Delsarte–Yudin bounds for 8 pure states on ℂP² with the frame potential (1 − r²)⁴

N = 8 pure states of a system with 3 levels act as classical particles. Unit vectors x and y have the distance r = √(1 − |⟨x,y⟩|²). The energy E sums (1 − r²)⁴ over all 28 pairs, and E₀ is its minimum.

Bounds are rounded outwards (lower ones down, upper ones up). Gaps come from the printed bounds.

With t = |⟨x,y⟩|², a pair has f(t) = t⁴. The zonal polynomials of ℂP² are P₁ = (3t − 1)/2, P₂ = (10t² − 8t + 1)/3, P₃ = (35t³ − 45t² + 15t − 1)/4, P₄ = (126t⁴ − 224t³ + 126t² − 24t + 1)/5, … By the addition theorem, each structure factor S_k = 1 + (1/4) Σ_pairs P_k(t) is a sum of squares. For h = Σ c_k P_k,
E = 32 c₀ − 4 h(1) + Σ_pairs (f − h) + 4 Σ_(k≥1) c_k S_k,
so E₀ ≥ 32 c₀ − 4 h(1) if h ≤ f and c₁, c₂, … ≥ 0.

Where should h touch f? The uniform moments are ⟨t^j⟩ = 1/3, 1/6, … If S₁ to S_m vanished, a particle's 7 partners would have Σ t^j = 8⟨t^j⟩ − 1 = 5/3, 1/3, … up to j = m. Rule m, the Gauss or Radau quadrature for these sums, puts w partners at each root t of a polynomial. As f's derivatives are nonnegative, its Hermite interpolant there is an h ≤ f. Each has c_k ≥ 0, and proves E₀ ≥ 4 Σ w f. The last column is the rule's own 1 + Σ w P_(m+1)(t), which no real configuration can make negative. All entries are calculated from the unrounded t and w.
m | polynomial | t (w) | f(t) | lower bound | S_(m+1)
1 | 21t − 5 | 5/21 (7) | 0.003214 | 0.0899 | 0.21
At m = 2 the rule needs w = −1.3 at t = 0. Rule 1 has S₃ = 1.9, S₄ = 0.73, S₅ = 0.74, S₆ = 1.4, S₇ = 0.85, and nothing negative up to k = 12, so by duality those degrees add nothing.

The tangent at t = 0.25 is, to 5 decimals,
h = 0.00391 + 0.0625(t − 0.25)
= −0.01172 + 0.0625t
= 0.00911 + 0.04167 P₁.
Here f − h = (t − 0.25)² f⁽²⁾(ξ)/2 ≥ 0, h(1) = 0.05078 and E₀ ≥ 0.088.

The best of 1000 numerical descents has, numerically, the same distances around every particle. Its pairs lie at t = 0.179 (×4), 0.252 (×24), where f = 0.001036, 0.004029 (at the unrounded t). Its verified energy gives 0.0899 ≤ E₀ ≤ 0.1009. Relative to the upper bound, the gap is 11% at degree 1.

Of the remaining gap of 0.0110, Σ (f − h) supplies 51.5% (all shares are uncertified, and from unrounded values). Here the trial's pairs are assigned to the relaxed optimum's nearest shell in t:
r | partners, relaxed | partners, trial | share of gap
0.873 | 7.00 | 7 | 51.5%
The S_k supply 48.5%. Forbidding P_k at degree 1 adds the last column to the relative gap. A 0 means zero within the solvers' tolerance.
k | c_k | relaxed S_k | trial S_k | share of gap | loss
1 | 0.0360 | 0 | 0.037 | 48.5% | 89%

No slack term can exceed the gap, so a ground state has every r ≥ 0.78 (by interval bounds on the last f − h; the trial's least is 0.865) and S₁ ≤ 0.0110/(4c₁) ≤ 0.077.